Temple's bound for BeLiHeH⁹⁺ as a piece of the square lattice

Nuclei 1–4, of charges 3, 1, 2, 4, are fixed in the xy plane at (0,0), (0,1), (1,1) and (2,1). An electron in ℝ³, at distances r₁, …, r₄ from them, has H = −½Δ − 3/r₁ − 1/r₂ − 2/r₃ − 4/r₄ in atomic units. We enclose its ground energy E from a trial function's mean ⟨H⟩ and variance σ².

Bounds are rounded outwards (lower ones down, upper ones up), and gaps come from the printed numbers. Each basis's ⟨H⟩ and Eckart's numerator are rounded up, and ρ and Eckart's denominator down.

The point group is Cs, and no two sites are equivalent. The distances, which the sums use unrounded, are
site | to 1 | to 2 | to 3 | to 4 | others' charge/distance, summed | ⟨H⟩ in its 1s orbital
1 | 0 | 1 | 1.41 | 2.24 | 4.20 | −8.69
2 | 1 | 0 | 1 | 2 | 7.00 | −6.04
3 | 1.41 | 1 | 0 | 1 | 7.12 | −8.82
4 | 2.24 | 2 | 1 | 0 | 3.84 | −11.8

The ground state has no node, so the group leaves it unchanged, and all trial functions below are invariant too. If ρ is at most the next level of that symmetry, then ⟨(H−E)(H−ρ)⟩ ≥ 0, so E ≥ ⟨H⟩ − σ²/(ρ − ⟨H⟩) once ⟨H⟩ < ρ. Birman–Schwinger with N Sturmian shells on each of the 4 sites and a bounded tail certifies these floors under the first three such levels:
N | lowest | second | third | time
2 | −18.1 | −14.3 | −11.2 | 20 ms
4 | −14.0 | −10.3 | −8.77 | 30 ms
6 | −12.8 | −9.39 | −8.33 | 80 ms
8 | −12.4 | −9.20 | −8.17 | 0.2 s
12 | −12.08 | −9.101 | −8.064 | 2.9 s
So take ρ = −9.11.

As a first trial function u, add up
e^(−2r₃²) + e^(−15r₃²);
4e^(−2r₄²) + 10e^(−15r₄²).
With T = −½Δ and V = T − H, normalized u has ⟨T⟩ = 6.14, ⟨V⟩ = 17.65, ‖Tu‖² = 138.86, 2⟨Tu,Vu⟩ = 415.45 and ⟨V²⟩ = 476.25. So ⟨H⟩ is in [−11.51, −11.50] and σ² = ‖Hu‖² − ⟨H⟩² ≈ 138.86 − 415.45 + 476.25 − 132.42, from unrounded integrals, is at most 67.3, which gives E ≥ −11.51 − 67.3/2.39 ≥ −39.7.

Now give each site Gaussians with exponents 0.4×2.5ʲ, j = 0–31 for s, 1–10 for p, 1–6 for d and 2–4 for f, and keep their combinations of that symmetry; the interval integrals take 4.4 s. Temple uses the Ritz vector, and Lehmann's bound is Temple's maximized over the basis, which grows in j or in angular momentum, whichever gives the smaller σ². The split is the percentage of σ² within 0.03 of a site, from 0.03 to 0.3, and beyond 0.3 (uncertified).
basis | size | ⟨H⟩ | σ² ≤ | split | Temple | Lehmann | its gap/(−E)
s, j≤3 | 16 | −11.24 | 62.0 | 40/52/8 | −40.4 | −29.8 | 155%
s, j≤6 | 28 | −11.88 | 44.8 | 87/12/1 | −28.1 | −21.4 | 80%
s, j≤10 | 44 | −11.90 | 9.22 | 95/1/4 | −15.3 | −14.6 | 23%
s, j≤15 | 64 | −11.902 | 1.38 | 67/6/27 | −12.40 | −12.38 | 4.0%
s, j≤20 | 84 | −11.902 | 0.547 | 18/15/67 | −12.10 | −12.08 | 1.5%
sp, j≤20 | 164 | −11.9435 | 0.134 | 70/5/25 | −11.991 | −11.988 | 0.37%
sp, j≤25 | 184 | −11.9435 | 0.0508 | 21/13/66 | −11.962 | −11.959 | 0.13%
spd, j≤25 | 256 | −11.94491 | 0.0137 | 70/7/23 | −11.9498 | −11.9493 | 0.037%
spd, j≤31 | 280 | −11.94491 | 0.00509 | 18/20/62 | −11.9468 | −11.9463 | 0.012%
spdf, j≤31 | 328 | −11.944960 | 0.00191 | 40/17/43 | −11.94564 | −11.94548 | 0.0044%
In the last row Temple's bound is 0.00191/2.83 ≈ 0.00067 under ⟨H⟩, and beats the Sturmian floor −12.08.

Raising the top exponent from 3815 to 372529 divides σ² by 6.7 and lifts Temple's bound by 2.9, while the unrounded ⟨H⟩ moves by 9×10⁻⁵. A missing cusp costs variance in proportion to (charge × ψ)² at the site. The best ψ has |ψ| = 0.027 at {1}, |ψ| = 0.018 at {2}, |ψ| = 0.40 at {3} and |ψ| = 4.4 at {4}, which, counting every site, predicts shares of <1%, <1%, <1% and 100%; within 0.03 of the sites, the row s, j≤10 has <1%, <1%, <1% and 100%. In the row s, j≤6, Lehmann's vector cuts Temple's error, measured from −11.944960, 1.7-fold although only 65% of it is the wanted state; 22% is the last row's second Ritz state, at −9.05.

Leaving out some of the 328 functions moves the two unrounded bounds as follows:
left out | ⟨H⟩ rises by | Lehmann falls by
j>10 | 8.6×10⁻⁵ | 2.2
exponents up to 1 | 0.0053 | 0.017
p | 0.017 | 0.062
d | 0.0010 | 0.0075
f | 4.9×10⁻⁵ | 0.00076
those on {1} | 6.1×10⁻⁵ | 3.8×10⁻⁵
those on {2} | 9.6×10⁻⁶ | 8.0×10⁻⁵
those on {3} | 0.010 | 0.016
those on {4} | 1.9 | 3.3

The second level's floor from N = 2, −14.3, is under E itself and can't serve as ρ. With ρ = −10.3 from N = 4, Temple's last gap would be 0.0012 in place of 0.00067. Lehmann's method with two levels under ρ = −8.07 gives E ≥ −11.94534. Its floor for the second level of this symmetry, with the second Ritz value, puts that level in [−9.05383, −9.05306], which is [2.8911, 2.8923] above E. By Eckart's inequality, at most (⟨H⟩ − E)/(ρ − E) ≤ 0.00038/2.83 ≤ 0.00014 of the last Ritz vector's squared norm lies outside the true state. Altogether −11.94534 ≤ E ≤ −11.94496.